The order of the levels of the cubic soft-core Coulomb potential

In the continuum in three dimensions, H = −½∇² + V(r) in atomic units, with V(r) = −1/(r³ + 8000)^(1/3). A level's label starts with its number of radial nodes plus ℓ + 1. In what order do the lowest levels come, and how short a proof does each step have?

Bounds are rounded outwards (lower ones down, upper ones up), and each staircase's heights away from the curve that it bounds, sometimes with an extra margin. Gaps between levels come from the printed numbers.

At a fixed energy ε, w = √r times the radial function obeys w″ = Qw in the variable ln r, with Q = (ℓ + ½)² + 2r²(V − ε). By Sturm's theorem its zeros count the sector's levels below ε, and raising Q can only remove zeros. So a staircase above Q can prove that one level is below ε, and a staircase below Q that the next is above. The table lists consecutive levels from a validated integration, with the running number of states, not counting spin. It then gives the gap to the next level, between the middles of their intervals and relative to the lower one's binding energy, a separating ε, and the fewest steps found for the two staircases, with at most 60 each and round radii.

level | E between | states | gap | ε | steps
1s | −0.03970 and −0.03969 | 1 | 18% | −0.036 | 7 + 3
2p | −0.03273 and −0.03272 | 4 | 17% | −0.03 | 8 + 9
2s | −0.027049 and −0.027048 | 5 | 2.7% | – | none found
3d | −0.026320 and −0.026319 | 10 | 16% | −0.024 | 8 + 12
3p | −0.02221 and −0.02220 | 13 | 6.6% | −0.0212 | 25 + 18
4f | −0.02075 and −0.02074 | 20 | 9.7% | −0.0201 | 18 + 25
3s | −0.018733 and −0.018732 | 21 | 3.6% | – | none found
4d | −0.018056 and −0.018055 | 26 | 11% | −0.0171 | 20 + 5
5g | −0.01613 and −0.01612 | 35 | – | – | –

Two of these pairs of staircases are written out below. On a step of height ±k², let a be k times its length in ln r. Then y = w′/w becomes k(y + k tanh a)/(k + y tanh a) for +k², and k(y − k tan a)/(k + y tan a) for −k². A finite first step starts w at y = k, and the last step adds a zero if it's entered with y < −k. A wall is an infinitely high step, which starts w at zero or ends the count. Each row gives the radius where a step ends, its height (proved in interval arithmetic), a, the new y and the zeros so far. The proof itself uses unrounded a and y.

For 3d < −0.024, Q = 6.25 + 0.048r² − 2r²/(8000 + r³)^(1/3), and a staircase above Q must give at least one zero:
r | height | a | y | zeros
10 | 6.26 | – | 2.502 | 0
13.5 | 1.44 | 0.3601 | 1.696 | 0
16.5 | −1.66 | 0.2585 | 1.005 | 0
19.5 | −4.14 | 0.3399 | 0.2431 | 0
29 | −6.05 | 0.9762 | −2.962 | 0
36 | 0.16 | 0.08649 | −8.103 | 0
52 | 33.95 | 2.143 | 6.899 | 1
∞ | wall | – | – | 1

For 3p > −0.024, Q = 2.25 + 0.048r² − 2r²/(8000 + r³)^(1/3), and a staircase below Q must give at most one zero:
r | height | a | y | zeros
4.7 | 1.1 | – | 1.049 | 0
6.8 | −0.1 | 0.1168 | 0.7283 | 0
8.3 | −1.2 | 0.2184 | 0.4228 | 0
9.9 | −2.5 | 0.2787 | −0.02754 | 0
11.5 | −3.9 | 0.2959 | −0.6322 | 0
13.5 | −5.7 | 0.3828 | −1.784 | 0
16 | −7.8 | 0.4745 | −4.789 | 0
31 | −11.4 | 2.233 | −0.1632 | 1
36 | −8.9 | 0.4461 | −1.633 | 1
41 | −3.9 | 0.2568 | −2.748 | 1
48 | 3.8 | 0.3073 | −3.737 | 1
∞ | 19 | – | k ≈ 4.359 | 1

For 4d < −0.0171, Q = 6.25 + 0.0342r² − 2r²/(8000 + r³)^(1/3), and a staircase above Q must give at least two zeros:
r | height | a | y | zeros
7 | 6.3 | – | 2.510 | 0
9.3 | 3.1 | 0.5002 | 2.004 | 0
11 | 0.9 | 0.1593 | 1.615 | 0
12.5 | −1.1 | 0.1341 | 1.220 | 0
14 | −2.9 | 0.1930 | 0.7782 | 0
15.5 | −4.8 | 0.2230 | 0.2604 | 0
17 | −6.6 | 0.2373 | −0.3523 | 0
18.5 | −8.5 | 0.2465 | −1.120 | 0
20.5 | −10.2 | 0.3279 | −2.505 | 0
28 | −12.3 | 1.093 | 24.37 | 1
37 | −17.3 | 1.159 | 1.029 | 1
41 | −15.3 | 0.4015 | −0.5684 | 1
44 | −12.9 | 0.2536 | −1.564 | 1
47 | −9.9 | 0.2075 | −2.486 | 1
50 | −6.2 | 0.1541 | −3.400 | 1
54 | −0.2 | 0.03442 | −4.627 | 1
59 | 8.8 | 0.2627 | −6.448 | 1
67 | 27 | 0.6607 | −12.21 | 1
88 | 95.8 | 2.669 | 10.68 | 2
∞ | wall | – | – | 2

For 5g > −0.0171, Q = 20.25 + 0.0342r² − 2r²/(8000 + r³)^(1/3), and a staircase below Q must give no zeros:
r | height | a | y | zeros
18 | 4.33 | – | 2.081 | 0
23.5 | −0.92 | 0.2557 | 1.168 | 0
44 | −4.25 | 1.293 | −2.030 | 0
54 | 1.05 | 0.2099 | −3.079 | 0
∞ | 13.74 | – | k ≈ 3.707 | 0